The anatomy of a DQG certificate for carbamic acid (CH₃NO₂) with N–H2 at 1.2 Å, (10e, 9o)

The model geometry is planar Cs, with these bond lengths in Å: C–N 1.35; C–O1 1.35; C–O2 1.20; N–H1 1.00; N–H2 1.00; O1–H3 0.97. Angles: O1–C–N 111°, O2–C–N 126°, H1–N–C 119°, H2–N–C 120°, H3–O1–C 109°. Dihedrals: O1–C–N–H1 180°, H3–O1–C–N 180°. From there N–H2 is set to 1.2 Å, the pieces moving rigidly. H is the Coulomb Hamiltonian of 10 electrons in the 9 natural orbitals of a ¹A′ CASSCF/def2-SVP solution, with 11 inner orbitals (10 a′, 1 a″) kept full. This finite model is defined by its integrals in double precision, and its lower bounds say nothing about the continuum.

Orbitals (Cs labels; main atomic weights):
1 (a″): O1 2pπ
2 (a′): σ(C–O); O2 2p 37%, O1 2p 24%, C 2s 19%
3 (a′): σ(C–O); O1 2p 38%, C 2p 30%, O2 2p 26%
4 (a′): σ(N–H2); N 2p 48%, H2 1s 38%
5 (a″): π(C–O2); O2 2p 75%, C 2p 21%
6 (a″): π*(C–N, C–O); C 2p 56%, O2 2p 23%
7 (a′): σ*(N–H2); H2 1s 59%, N 2p 26%
8 (a′): σ*(C–O); C 2s 41%, O1 2p 16%, C 2p 15%
9 (a′): σ*(C–O); C 2p 47%, O2 2p 14%, non-valence 14%

The determinant Φ with occupations |222220000⟩ lies at −243.6113 hartree. E is H's lowest singlet eigenvalue, in millihartree (mEh) from there, and −E will be called the correlation energy. Which spin and symmetry blocks of the D, Q and G conditions carry the lower bound, and which squares hold its slack?

Energy bounds are rounded outwards (lower ones down, upper ones up). The gaps and percentages that follow come from the printed numbers, except the channels' shares in Φ and Ψ, which are rounded to add up to 100%.

⟨H⟩ is linear in the one- and two-electron density matrices (the moments), so its minimum under conditions that every state obeys is a lower bound, here certified in interval arithmetic. The minimizing moments are called the optimum. With annihilators a, occupations n = a†a and their total N, ⟨B†B⟩ ≥ 0 for any linear combination B of monomials aa (D), a†a† (Q) or a†a (G). The moments are spin-invariant, and obey the sum rules ⟨X(N − 10)⟩ = ⟨XS_z⟩ = 0 for X = 1 or a†a. So the 10 electrons form 15 singlet and 30 triplet pairs, and the 8 holes 10 and 18. The singlet operators are P(p,q) = (a_p↑a_q↓ + a_q↑a_p↓)/√2, P(p,p) = a_p↑a_p↓ and C(p,q) = (a†_p↑a_q↑ + a†_p↓a_q↓)/√2, and the triplets are represented by R(p,q) = a_p↑a_q↑ and M(p,q) = a†_p↑a_q↓. Each condition thus splits into a singlet and a triplet channel, which are matrices with a row for each operator.

Full CI (2,688 ¹A′ functions) gives a state Ψ with the leading weights |222220000⟩ 0.945, |222020200⟩ 0.014, |222202000⟩ 0.013, |211220011⟩ 0.0043, |212211010⟩ 0.0028, |221211010⟩ 0.0023 and occupations 1.994, 1.983, 1.979, 1.969, 1.962, 0.043, 0.031, 0.023, 0.016. Ψ proves E ≤ −112.84 and is numerically exact, so a lower bound's gap to that is its own slack. DQG gives E ≥ −118.35 in 2.6 s, a gap of 5.51 mEh, or 4.9% of the correlation energy.

The multipliers found write H − L = Σ w B†B, with L the bound and w ≥ 0 in mEh, up to the sum rules and the spin average. So in Φ the squares add up to −L = 118.35 mEh. These are the largest, with the leading terms of each normalized B (all such details are uncertified).
block | terms of B that annihilate Φ | its other terms | w | ⟨B†B⟩ in Φ | product
G singlet A′ | 0.58 C(2,8) + 0.58 C(3,9) − 0.23 C(7,7) + … | −0.23 C(4,4) + 0.11 C(3,3) + 0.08 C(6,5) + 0.07 C(9,3) + 0.07 C(8,2) + … | 1580 | 0.020 | 31.6
G singlet A′ | 0.49 C(3,8) + 0.39 C(2,9) + 0.36 C(8,9) + … | −0.20 C(5,5) + 0.15 C(1,1) + 0.09 C(4,4) − 0.08 C(6,5) − 0.07 C(2,2) + … | 2083 | 0.012 | 25.0
G singlet A′ | 0.94 C(4,7) + … | −0.13 C(4,4) + 0.12 C(7,4) + 0.06 C(2,2) + 0.05 C(3,3) + 0.02 C(5,5) + … | 796 | 0.014 | 11.1
G triplet A′ | 0.50 M(3,9) + 0.49 M(2,8) − 0.40 M(2,9) + … | −0.06 M(6,5) − 0.05 M(8,2) − 0.04 M(9,3) + 0.02 M(9,2) + 0.01 M(8,3) + … | 751 | 0.0087 | 6.53
That is 63% of the sum.

In Ψ they add up to the gap, and the bound would be exact if every B annihilated Ψ. These are the largest there.
block | terms of B that annihilate Φ | its other terms | w | ⟨B†B⟩ in Ψ | product
G singlet A′ | 0.49 C(3,8) + 0.39 C(2,9) + 0.36 C(8,9) + … | −0.20 C(5,5) + 0.15 C(1,1) + 0.09 C(4,4) − 0.08 C(6,5) − 0.07 C(2,2) + … | 2083 | 0.00029 | 0.604
G singlet A″ | 0.61 C(2,6) + 0.48 C(5,8) − 0.43 C(5,9) + … | 0.02 C(6,2) + 0.02 C(6,3) + 0.01 C(8,5) − 0.01 C(8,1) − 0.01 C(6,4) | 550 | 0.00079 | 0.435
G singlet A′ | 0.58 C(2,8) + 0.58 C(3,9) − 0.23 C(7,7) + … | −0.23 C(4,4) + 0.11 C(3,3) + 0.08 C(6,5) + 0.07 C(9,3) + 0.07 C(8,2) + … | 1580 | 0.00021 | 0.332
G singlet A′ | 0.53 C(2,9) + 0.44 C(3,8) + 0.37 C(5,6) + … | 0.10 C(5,5) − 0.09 C(3,3) + 0.09 C(4,4) − 0.07 C(1,1) − 0.03 C(2,2) + … | 544 | 0.00058 | 0.316
That is 31% of the sum.

Each channel's share of those two sums, over all its squares before rounding, and the bound without it:
channel | rows | in Φ | in Ψ | E ≥ without it | factor on the gap
D singlet | 45 | 5% | 6% | −120.72 | ×1.43
D triplet | 36 | < 1% | 1% | −118.36 | ×1.00
Q singlet | 45 | 10% | 8% | −122.53 | ×1.76
Q triplet | 36 | < 1% | 10% | −120.54 | ×1.40
G singlet | 81 | 69% | 57% | −365 | ×45.8
G triplet | 81 | 16% | 18% | −126.20 | ×2.42

Without the G singlet, the optimum violates G, for example on orbitals 2, 3 [σ(C–O)], 4 [σ(N–H2)], 7 [σ*(N–H2)] and 8, 9 [σ*(C–O)]. Take B₁ = a†₉↑a₃↑, B₂ = a†₄↑a₇↑ and B₃ = a†₂↑a₈↑.
rounded mean of | Ψ | optimum
B₁†B₁ = n₃↑(1−n₉↑) = n₃↑ − n₃↑n₉↑ | 0.986 | 0.954
B₂†B₂ = (1−n₄↑)n₇↑ = n₇↑ − n₄↑n₇↑ | 0.015 | 0.047
B₃†B₃ = (1−n₂↑)n₈↑ = n₈↑ − n₂↑n₈↑ | 0.005 | 0.037
B₁†B₂ = a†₃↑a₉↑a†₄↑a₇↑ = −a†₃↑a†₄↑a₉↑a₇↑ | −0.004 | −0.159
B₁†B₃ = a†₃↑a₉↑a†₂↑a₈↑ = a†₂↑a†₃↑a₉↑a₈↑ | −0.006 | −0.152
B₂†B₃ = a†₇↑a₄↑a†₂↑a₈↑ = −a†₂↑a†₇↑a₈↑a₄↑ | 0.001 | −0.008
For B = B₁ + 3B₂ + 3B₃, the last column gives ⟨B†B⟩ = 0.954 + 9×0.047 + 9×0.037 − 6×0.159 − 6×0.152 − 18×0.008 = −0.300, against 1.124 in Ψ.

Without the G triplet, the optimum violates G, for example on orbitals 4 [σ(N–H2)], 5 [π(C–O2)], 6 [π*(C–N, C–O)] and 7 [σ*(N–H2)]. Take B₁ = a†₆↑a₅↓, B₂ = a†₅↑a₆↓ and B₃ = a†₄↑a₇↓.
rounded mean of | Ψ | optimum
B₁†B₁ = n₅↓(1−n₆↑) = n₅↓ − n₅↓n₆↑ | 0.9736 | 0.9682
B₂†B₂ = (1−n₅↑)n₆↓ = n₆↓ − n₅↑n₆↓ | 0.0139 | 0.0166
B₃†B₃ = (1−n₄↑)n₇↓ = n₇↓ − n₄↑n₇↓ | 0.0153 | 0.0150
B₁†B₂ = a†₅↓a₆↑a†₅↑a₆↓ = −a†₅↑a†₅↓a₆↓a₆↑ | 0.1136 | 0.1323
B₁†B₃ = a†₅↓a₆↑a†₄↑a₇↓ = −a†₄↑a†₅↓a₇↓a₆↑ | 0.0010 | 0.0605
B₂†B₃ = a†₆↓a₅↑a†₄↑a₇↓ = −a†₄↑a†₆↓a₇↓a₅↑ | 0.0002 | 0.0001
For B = B₁ − 5B₂ − 2B₃, the last column gives ⟨B†B⟩ = 0.9682 + 25×0.0166 + 4×0.0150 − 10×0.1323 − 4×0.0605 + 20×0.0001 = −0.1198, against 0.2463 in Ψ.

Without the Q singlet, the optimum violates Q, for example on orbitals 5 [π(C–O2)] and 6 [π*(C–N, C–O)]. Take B₁ = a†₆↑a†₆↓ and B₂ = a†₅↑a†₅↓.
rounded mean of | Ψ | optimum
B₁†B₁ = (1−n₆↑)(1−n₆↓) = 1 − n₆↑ − n₆↓ + n₆↑n₆↓ | 0.971 | 0.971
B₂†B₂ = (1−n₅↑)(1−n₅↓) = 1 − n₅↑ − n₅↓ + n₅↑n₅↓ | 0.014 | 0.009
B₁†B₂ = a₆↓a₆↑a†₅↑a†₅↓ = a†₅↑a†₅↓a₆↓a₆↑ | −0.114 | −0.124
In the last column the cross term's size exceeds the Cauchy–Schwarz limit √(0.971×0.009) = 0.093. For B = B₁ + 6B₂, ⟨B†B⟩ = 0.971 + 36×0.009 − 12×0.124 = −0.193, against 0.107 in Ψ.

Without the D singlet, the optimum violates D, for example on orbitals 5 [π(C–O2)], 6 [π*(C–N, C–O)] and 8 [σ*(C–O)]. Take B₁ = a₅↓a₅↑, B₂ = a₆↓a₆↑ and B₃ = a₈↓a₈↑.
rounded mean of | Ψ | optimum
B₁†B₁ = n₅↑n₅↓ | 0.9761 | 0.9757
B₂†B₂ = n₆↑n₆↓ | 0.0143 | 0.0152
B₃†B₃ = n₈↑n₈↓ | 0.0046 | 0.0023
B₁†B₂ = a†₅↑a†₅↓a₆↓a₆↑ | −0.1136 | −0.1239
B₁†B₃ = a†₅↑a†₅↓a₈↓a₈↑ | −0.0094 | −0.0258
B₂†B₃ = a†₆↑a†₆↓a₈↓a₈↑ | 0.0020 | −0.0029
For B = B₁ + 5B₂ + 4B₃, the last column gives ⟨B†B⟩ = 0.9757 + 25×0.0152 + 16×0.0023 − 10×0.1239 − 8×0.0258 − 40×0.0029 = −0.1689, against 0.2760 in Ψ.

Without the Q triplet, the optimum violates Q, for example on orbitals 1 [O1 2pπ] and 6 [π*(C–N, C–O)]. For B = a†₁↑a†₆↑, B†B = (1−n₁↑)(1−n₆↑) = 1 − n₁↑ − n₆↑ + n₁↑n₆↑ has the mean 0.0003 in Ψ, but −0.0005 in that optimum.

Dropping a single symmetry block of G gives these lower bounds, and factors on the gap.
symmetry | rows | singlet | triplet
A′ | 45 | −364 (×45.6) | −125.89 (×2.37)
A″ | 36 | −123.87 (×2.00) | −118.53 (×1.03)